Two-sided bounds on the π ionization energies of coumarin

Coumarin, C₉H₆O₂, has the SMILES O=c1ccc2ccccc2o1, whose order numbers its heavy atoms. It is held planar, with these (y, z) in Å: O1 (0.94, 3.69), C2 (0.42, 2.60), C3 (−1.01, 2.34), C4 (−1.50, 1.08), C5 (−0.61, −0.06), C6 (−1.04, −1.40), C7 (−0.12, −2.44), C8 (1.25, −2.15), C9 (1.71, −0.83), C10 (0.77, 0.20), O11 (1.25, 1.48). Hydrogens lie on the outer bisectors, with C–H = 1.09 Å. Ĥ is the Coulomb Hamiltonian of 8 of its 12 valence π electrons (68 electrons in all are frozen) in 8 orbitals: π₃² π₄² π₅² π₆² of Hartree–Fock (RHF) in 6-31G, and the lowest 4 of the 5 virtual π combinations closest to the STO-3G space. Its rounded integrals define a finite-basis problem, not the continuum one. Energies are in eV, with totals counted from E(RHF) = −493.835 Eh. The Fock levels are π₃ −13.64 (30% on O11), π₄ −11.92 (24% on C4), π₅ −9.55 (32% on C9), π₆ −8.92 (19% each on C3 and C5), π₇ 3.30 (25% on C4), π₈ 5.48 (29% on C10), π₉ 6.20 (19% on C9) and π₁₀ 9.25. Percentages are uncertified weights of orbitals on atoms and, below, of vectors in excitations i → a of the RHF determinant (only the largest are listed).

ψ is the lowest of 1764 ¹A′ states (in Cs). Bound the vertical ionization energies I₁ ≤ I₂ ≤ …, counted within each symmetry, to ²A″ states of C₉H₆O₂⁺ in the same orbitals, with trial spaces of up to n + 1 holes and n particles (1h, 2h1p, …) and sharp floors under higher levels. Bounds are rounded outwards. Widths are taken from the printed bounds; other table entries, intermediate steps and diagnostics use unrounded values.

As exceptions, the intervals for I + ε and comparisons between bounds come from the printed numbers. In the tables, the Ritz value θ₁ is an upper bound, and so is rounded up.

A converged Temple bound fixes ψ's energy at −1.8220. Counted from there, Ritz values θ_j are upper bounds on I_j. Let W be the Gram matrix of their residuals, with W₁₁ = σ₁². Let β_m be level m + 1, rounded down after an untimed diagonalization and proved by a Cholesky factorization, so that I_(m+1) ≥ β_m. If θ_m < β_m, the eigenvalues of the m×m matrix θ_j δ_jk − W_jk/√((β_m − θ_j)(β_m − θ_k)) are lower bounds on I₁ to I_m (Lehmann; Temple for m = 1).

²A″ has 2352 states, beginning with 90% π₆ hole, 89% π₅ hole, 80% π₄ hole and 79% π₃ hole, and β₁ = 9.57, β₂ = 11.48 and β₃ = 12.99. The bare π₆ hole has θ = 8.919 + 1.822, and 19% of its variance is from 2h1p terms; its largest part is 6.1% π₃ π₄ π₆ → π₇ π₁₀. At 3h2p, θ₁ = 9.079, θ₂ = 9.662, W₁₁ = 3.259, W₂₂ = 3.273 and |W₁₂| = 0.08799. Temple gives I₁ ≥ 9.079 − 3.259/(9.57 − 9.079) ≈ 2.44. For m = 2 the diagonal is 9.079 − 3.259/2.401 = 7.72 and 9.662 − 3.273/1.818 = 7.86, and the coupling 0.08799/√(2.401×1.818) = 0.0421, so I₁ ≥ 7.71 and I₂ ≥ 7.87.
space | size | ms | θ₁ | σ₁ | I₁ ≥ (m = 1) | I₁ ≥ (m = 2) | I₁ ≥ (m = 3) | I₂ without β₁ | I₃ without β₂
1h | 4 | 13 | 10.75 | 5.80 | – | −306 | – | [−34.73, 11.38] | ≤ 13.75
2h1p | 68 | 12 | 10.22 | 5.12 | – | −31.12 | −100 | [−1.61, 10.85] | [0.81, 12.77]
3h2p | 412 | 20 | 9.08 | 1.81 | 2.44 | 7.71 | 7.97 | [8.37, 9.67] | [8.67, 11.65]
4h3p | 1176 | 170 | 9.03 | 1.27 | 6.08 | 8.36 | 8.61 | [9.12, 9.62] | [10.38, 11.54]
5h4p | 1940 | 780 | 8.989 | 0.250 | 8.881 | 8.963 | 8.972 | [9.553, 9.572] | [11.418, 11.489]
6h5p | 2284 | 1200 | 8.9875 | 0.130 | 8.9582 | 8.9806 | 8.9832 | [9.5656, 9.5705] | [11.474, 11.487]
At 4h3p, m = 3 is 7.0 times as tight as Temple.

The best bounds, including those from β, compare with Koopmans' theorem (ε is the Fock level, as rounded) as follows, for the distinct tabulated levels enclosed to within 2 eV:
state | largest part | I | width/I | Koopmans' −ε | I + ε
1 ²A″ | 90% π₆ hole | [8.9832, 8.9875] | 0.048% | 8.92 | [0.0632, 0.0675]
2 ²A″ | 89% π₅ hole | [9.57, 9.5705] | 0.0052% | 9.55 | [0.0200, 0.0205]
3 ²A″ | 80% π₄ hole | [11.48, 11.487] | 0.061% | 11.92 | [−0.440, −0.433]